An organic radical with 17 nuclei, in a field

An electron spin 1/2 has H = 200 Sᶻ + Σ A S·I (model values, MHz) with 4 × ¹H (I = 1/2, A = 15), 3 × ²H (I = 1, A = 4), 9 × ¹H (I = 1/2, A = −10) and 1 × ¹³C (I = 1/2, A = −50). Bound the lowest energy E at M = Sᶻ + Σ Iᶻ = −9/2, −1/2 and 15/2.

Bounds are rounded outwards (lower ones down, upper ones up), and the pieces' minima and the coefficients in Hψ/ψ are rounded down. Gains and percentages come from the printed bounds.

A star of bonds has no sign problem, so by Perron–Frobenius each group's total spin K is maximal in the lowest state, K = (2, 3, 9/2, 1/2). Give each a piece A S·K + βSᶻ − μm, with m = Sᶻ + Kᶻ. These sum to H − μM if Σβ = 200 + 3μ, and then E ≥ μM + the sum of their minima. Their lower Breit–Rabi levels are −A/4 − μm − ½√(A²(K+½)² + 2Aβm + β²), or AK/2 ± β/2 − μm in the stretched states m = ±(K+½). With μ = 0, β = (153, 47, 0, 0) gives E ≥ −92.773 − 29.918 − 22.500 − 12.500 = −157.691 at every M.

Barta's bound is E ≥ min Hψ/ψ for any ψ > 0, with the off-diagonal elements made negative. View a group as 2K qubits with n up, and take ψ = Π zⁿ. To the diagonal energy, flip-flops add −Σ|A|z(2K − n)/2 with the electron up, and −Σ|A|n/(2z) with it down.

M = −9/2. The basis state Sᶻ = −1/2, Kᶻ = (2, −1, −9/2, −1/2) gives E ≤ −(200 + 15×2 − 4×1 + 10×9/2 + 50×1/2)/2 = −148. With μ = −2.2 the minima are:
  A = 15, β = 139, at m = 3/2: −3.75 + 3.3 − ½√(37.5² + 6255 + 139²) ≥ −82.582
  A = 4, β = 74, at m = −3/2: −1 − 3.3 − ½√(14² − 888 + 74²) ≥ −38.884
  A = −10, β = −15.6, at m = −5 (stretched): −22.5 + 7.8 − 11 ≥ −25.700
  A = −50, β = −4, at m = −1 (stretched): −12.5 + 2 − 2.2 ≥ −12.700
So E ≥ −82.582 − 38.884 − 25.700 − 12.700 + 9.9 = −149.966. With z = (5.6, 3.2, 0.66, 0.93), Hψ/ψ is at least:
  electron up, Σn = 5: −145.35 + 49.5n₁ + 8.4n₂ − 1.7n₃ − 1.75n₄, least at (0, 0, 4, 1): −153.9
  electron down, Σn = 6: −114 − 8.84n₁ − 2.625n₂ − 2.576n₃ − 1.882n₄, least at (4, 2, 0, 0): −154.61
So E ≥ −154.61 by Barta. Diagonalizing 80 states certifies [−149.1008, −149.1007], with ⟨Kᶻ⟩ ≈ (1.98, −1.00, −4.49, −0.50).

M = −1/2. The basis state Sᶻ = −1/2, Kᶻ = (2, 3, −9/2, −1/2) gives E ≤ −(200 + 15×2 + 4×3 + 10×9/2 + 50×1/2)/2 = −156. With μ = −1.7 the minima are:
  A = 15, β = 160, at m = 3/2: −3.75 + 2.55 − ½√(37.5² + 7200 + 160²) ≥ −93.675
  A = 4, β = 51, at m = 3/2: −1 + 2.55 − ½√(14² + 612 + 51²) ≥ −27.644
  A = −10, β = −13, at m = −5 (stretched): −22.5 + 6.5 − 8.5 ≥ −24.500
  A = −50, β = −3.1, at m = −1 (stretched): −12.5 + 1.55 − 1.7 ≥ −12.650
So E ≥ −93.675 − 27.644 − 24.500 − 12.650 + 0.85 = −157.619. With z = (5, 5, 0.68, 0.94), Hψ/ψ is at least:
  electron up, Σn = 9: −150.1 + 45n₁ + 12n₂ − 1.6n₃ − 1.5n₄, least at (0, 0, 9, 0): −164.5
  electron down, Σn = 10: −114 − 9n₁ − 2.4n₂ − 2.353n₃ − 1.596n₄, least at (4, 6, 0, 0): −164.4
So E ≥ −164.5 by Barta. Diagonalizing 134 states certifies [−156.93835, −156.93834], with ⟨Kᶻ⟩ ≈ (1.99, 3.00, −4.49, −0.50).

M = 15/2. The basis state Sᶻ = −1/2, Kᶻ = (2, 3, 7/2, −1/2) gives E ≤ −(200 + 15×2 + 4×3 − 10×7/2 + 50×1/2)/2 = −116. With μ = 6 the minima are:
  A = 15, β = 55, at m = 3/2: −3.75 − 9 − ½√(37.5² + 2475 + 55²) ≥ −54.302
  A = 4, β = 15, at m = 5/2: −1 − 15 − ½√(14² + 300 + 15²) ≥ −29.426
  A = −10, β = 134, at m = 3: 2.5 − 18 − ½√(50² − 8040 + 134²) ≥ −71.214
  A = −50, β = 14, at m = −1 (stretched): −12.5 − 7 + 6 ≥ −13.500
So E ≥ −54.302 − 29.426 − 71.214 − 13.500 + 45 = −123.442. With z = (8.27, 33.8, 14.9, 1.23), Hψ/ψ is at least:
  electron up, Σn = 17: −1240.95 + 69.525n₁ + 69.6n₂ + 69.5n₃ + 5.75n₄, least at (4, 3, 9, 1): −122.8
  electron down, Σn = 18: −114 − 8.407n₁ − 2.06n₂ + 4.664n₃ + 4.674n₄, least at (4, 6, 8, 0): −122.676
So E ≥ −122.8 by Barta. Diagonalizing 25 states certifies [−119.252, −119.251], with ⟨Kᶻ⟩ ≈ (1.98, 3.00, 3.48, −0.48).

Each bound's distance from the upper end of E's enclosure, relative to that end's gain below the basis state. The last two bounds optimize a log ψ that is quadratic in the n's:
M | gain | pieces | Barta | quadratic, lower | quadratic, upper
−9/2 | 1.1007 | 79% | 501% | −149.46 (33%) | −149.0993 (0.13%)
−1/2 | 0.93834 | 73% | 806% | −156.9481 (1.0%) | −156.93826 (<0.01%)
15/2 | 3.251 | 129% | 109% | −119.59 (10%) | −119.231 (0.62%)